Bounds on the lowest ²B₂ and ⁴B₂ levels of He₃³⁺ beside a charge −1 (60° rhombus, R = 1.25 bohr)

Three electrons move in the continuum around fixed point charges: He(1), He(2), He(3) and X go round a rhombus of side R, whose angle at He(1) is 60°, where R = 1.25. In atomic units Ĥ = h₁ + h₂ + h₃ + 1/r₁₂ + 1/r₁₃ + 1/r₂₃, with h = −∇²/2 − 2/r_He(1) − 2/r_He(2) − 2/r_He(3) + 1/r_X. Energies omit the Coulomb energy among the centres, −3·2/1.25 + 2·4/1.25 + 4/2.165 ≈ 3.448. The point group is C2v, with He(1) at (0, 1.08, −0.09), He(2) at (0, 0, 0.54), He(3) at (0, −1.08, −0.09) and X at (0, 0, −0.71). In each of the sectors ²B₂ (transforming like y) and ⁴B₂, the levels are E₀ ≤ E₁ ≤ …, with each multiplet counted once. Enclose E₀.

Bounds are rounded outwards (lower ones and ρ down, upper ones up). Percentage gaps come from the printed numbers.

The simplest bound drops the negative charge, which only repels the electrons, and unites the other centres. With the hydrogen-like g_A = −∇²/2 − 6/r_A, h ≥ (1/3)g_He(1) + (1/3)g_He(2) + (1/3)g_He(3), so dropping the electrons' own repulsion and filling each g's shells gives at least −40.5 for doublets (1s² 2s) and −27 for quartets (1s 2s 2p). The states of h below −0.58 are counted by the eigenvalues above 1 of its Birman–Schwinger kernel. Expanding that in 2024 Sturmians, with a bound on the rest, shows that eigenvalue number 31 is at most 0.981, so there are only 30: 13×a₁ + 7×b₂ + 7×b₁ + 3×a₂. Gaussian orbitals |i⟩ approximate those, and 3×b₂ + 4×a₁ + a₂ + 2×b₁ more allow for correlation. Bounds on their residuals prove h ≥ Σ eᵢ|i⟩⟨i| − 0.58(1 − P), where P projects on all 40. These are the main ones used below, with their radius about the centre of |charge|, their mean inverse distance from each kind of centre (which shows where they sit) and their e:

orbital | √⟨r²⟩ | ⟨1/r_He(1)⟩ | ⟨1/r_He(2)⟩ | ⟨1/r_X⟩ | e
1a₁ | 0.972 | 0.97 | 1.80 | 0.82 | −4.584
1b₂ | 1.31 | 1.32 | 0.83 | 0.75 | −3.587
2a₁ | 1.36 | 1.11 | 1.26 | 0.72 | −2.893
1b₁ | 1.67 | 0.62 | 0.78 | 0.61 | −2.111
3a₁ | 2.1 | 0.55 | 0.77 | 0.55 | −1.885
4a₁ | 2.2 | 0.56 | 0.52 | 0.60 | −1.530
2b₂ | 2.3 | 0.59 | 0.59 | 0.48 | −1.517
1a₂ | 2.3 | 0.54 | 0.52 | 0.48 | −1.417
3b₂ | 2.8 | 0.50 | 0.46 | 0.43 | −1.357
5a₁ | 3.0 | 0.43 | 0.48 | 0.43 | −1.191

Without repulsion a configuration has its bare energy, the sum of its e. Bazley's projection restores part of the repulsion: by Cauchy–Schwarz, 1/r₁₂ is at least the operator that is (Q r₁₂ Q)⁻¹ on a set Q of orbital pairs and 0 elsewhere. One use of it is to split Ĥ into pairs, as half the sum of hᵢ + hⱼ + 2/rᵢⱼ. Each term is then above −6.976 (³B₂) as a triplet and −7.352 (¹A₁) as a singlet. That gives (3/4)(−6.976 − 7.352) ≥ −10.746 for doublets, which have on average 3/2 pairs of each kind, and (3/2)(−6.976) ≥ −10.464 for quartets, whose three pairs are all triplets. With the three projected repulsions kept together, a state with an electron outside P is only known to lie above the other two electrons' bound plus that electron's −0.58. That is a ceiling on the bounds, at −8.180 − 0.58 = −8.760 for doublets and −7.555 − 0.58 = −8.135 for quartets. With all pairs in Q, the sectors with the lowest bounds are:

sector | lowest configuration | bare | configurations | E₀ ≥
²B₂ | (1a₁)² 1b₂ | −4.584 − 4.584 − 3.587 = −12.755 | 5414 | −10.400
²A₁ | (1a₁)² 2a₁ | −4.584 − 4.584 − 2.893 = −12.061 | 5701 | −9.770
²B₁ | (1a₁)² 1b₁ | −4.584 − 4.584 − 2.111 = −11.279 | 5245 | −9.133
²A₂ | (1a₁)² 1a₂ | −4.584 − 4.584 − 1.417 = −10.585 | 4960 | ceiling
⁴B₂ | 1a₁ 1b₂ 2a₁ | −4.584 − 3.587 − 2.893 = −11.064 | 2512 | −9.242
⁴A₂ | 1a₁ 1b₂ 1b₁ | −4.584 − 3.587 − 2.111 = −10.282 | 2402 | −8.563
⁴A₁ | 1a₁ 1b₂ 2b₂ | −4.584 − 3.587 − 1.517 = −9.688 | 2519 | −8.224
⁴B₁ | 1a₁ 1b₂ 1a₂ | −4.584 − 3.587 − 1.417 = −9.588 | 2447 | ceiling

The next bare energies in ²B₂ are 1a₁ 1b₂ 2a₁ at −11.064, (1a₁)² 2b₂ at −10.685 and (1a₁)² 3b₂ at −10.525. The next bare energies in ⁴B₂ are 1a₁ 1b₂ 3a₁ at −10.056, 1a₁ 1b₂ 4a₁ at −9.701 and 1a₁ 1b₂ 5a₁ at −9.362. With Q limited to pairs of the lowest orbitals (61 s in all), the ceiling and the first two levels' bounds are:

orbitals | ²B₂ ceiling | E₀ ≥ | E₁ ≥ | ⁴B₂ ceiling | E₀ ≥ | E₁ ≥
2 | −8.865 | −10.604 | −10.501 | −8.187 | −10.501 | −9.493
3 | −8.835 | −10.553 | −9.773 | −8.172 | −9.478 | −9.365
4 | −8.832 | −10.550 | −9.770 | −8.172 | −9.478 | −9.365
6 | −8.816 | −10.526 | −9.754 | −8.164 | −9.354 | −8.776
9 | −8.813 | −10.505 | −9.101 | −8.157 | −9.330 | −8.769
13 | −8.809 | −10.500 | −9.097 | −8.157 | −9.322 | −8.570
30 | −8.801 | −10.484 | −8.925 | −8.152 | −9.308 | −8.506
35 | −8.792 | −10.453 | −8.882 | −8.146 | −9.274 | −8.494
40 | −8.760 | −10.400 | −8.845 | −8.135 | −9.242 | −8.472

For a normalized ψ of K symmetrized correlated Gaussians, λ = ⟨Ĥ⟩ is an upper bound and r = (Ĥ − λ)ψ is the residual. If λ < ρ ≤ E₁, then (Ĥ − E₀)(Ĥ − ρ) ≥ 0, which gives Temple's E₀ ≥ λ − ‖r‖²/(ρ − λ). Even with half its kinetic energy, h is certified to stay above −7.1. So with T the electrons' kinetic energy and any s > 0, Ĥ + c ≥ (T + s)/2 for c = 21.3 + s/2. Dividing the product by Ĥ + c discounts the residual's short wavelengths, and gives the weighted bound E₀ ≥ λ − μ(ρ + c)/(ρ − λ) for a certified μ ≥ 2⟨r|(T + s)⁻¹|r⟩. Both norms are rounded up far enough to cover the rounding of λ.

²B₂ has ρ = −8.845, s = 5 and c = 23.8:

K | λ | ‖r‖² | μ | Temple's bound | weighted bound | seconds
2 | −9.818 | 15.7 | 0.694 | −26.0 | −20.485 | 0.2
4 | −10.062 | 13.7 | 0.367 | −21.4 | −14.572 | 0.4
8 | −10.198 | 10.8 | 0.193 | −18.19 | −12.332 | 1.1
16 | −10.263 | 7.21 | 0.0904 | −15.35 | −11.217 | 2.5
32 | −10.301 | 4.93 | 0.0348 | −13.69 | −10.659 | 7.8
64 | −10.313 | 3.02 | 0.0119 | −12.38 | −10.435 | 28
128 | −10.3178 | 1.73 | 0.00332 | −11.50 | −10.3516 | 110

In the last row ρ − λ = 1.4728, so the weighted bound subtracts 0.00332·14.955/1.4728 ≤ 0.0338.

⁴B₂ has ρ = −8.472, s = 5 and c = 23.8:

K | λ | ‖r‖² | μ | Temple's bound | weighted bound | seconds
2 | −8.757 | 16.8 | 0.590 | −67.8 | −40.489 | 0.2
4 | −9.033 | 12.4 | 0.232 | −31.2 | −15.372 | 0.5
8 | −9.133 | 10.5 | 0.118 | −25.1 | −11.870 | 1.1
16 | −9.177 | 6.49 | 0.0478 | −18.39 | −10.217 | 2.6
32 | −9.198 | 3.91 | 0.0171 | −14.59 | −9.560 | 7.7
64 | −9.204 | 2.15 | 0.00515 | −12.15 | −9.312 | 29
128 | −9.2069 | 1.24 | 0.00135 | −10.90 | −9.2351 | 110

In the last row ρ − λ = 0.7349, so the weighted bound subtracts 0.00135·15.328/0.7349 ≤ 0.0282.

Here are the lower bounds together. In brackets is each one's gap to the best upper bound, relative to the ionization energy (the ion's ground energy, from a separate trial function, less this level's upper bound: −8.134 + 10.317 = 2.183 for ²B₂) and the mean electron repulsion (1.777 for ⁴B₂).

method | ²B₂ | ⁴B₂
united positive centres | −40.5 (1383%) | −27 (1001%)
bare | −12.755 (112%) | −11.064 (105%)
pairs | −10.746 (20%) | −10.464 (71%)
Bazley, 40 orbitals | −10.400 (3.8%) | −9.242 (2.0%)
Temple | −11.50 (54%) | −10.90 (95%)
weighted | −10.3516 (1.5%) | −9.2351 (1.6%)
E₀ ∈ | [−10.3516, −10.3178] | [−9.2351, −9.2069]

⁴B₂ − ²B₂ is in [1.0827, 1.1447], and the first row whose bound on ⁴B₂ proves that order is "Bazley, 40 orbitals". The lowest doublet is ²B₂, as the same methods give ²A₁ ≥ −9.770, ²B₁ ≥ −9.133 and at least −8.760 in every other sector. The lowest quartet is ⁴B₂, as the same methods give ⁴A₂ ≥ −8.563, ⁴A₁ ≥ −8.224 and at least −8.135 in every other sector. The last trial functions have these means, which are not bounds (Σ runs over the electrons or their pairs, and equivalent centres are averaged):

state | kinetic energy | r₁₂ | Σ1/rᵢⱼ | Σ1/r_He(1) | Σ1/r_He(2) | Σ1/r_X
²B₂ | 5.932 | 1.71 | 2.219 | 3.262 | 3.870 | 2.318
⁴B₂ | 7.302 | 1.96 | 1.777 | 3.286 | 3.678 | 2.213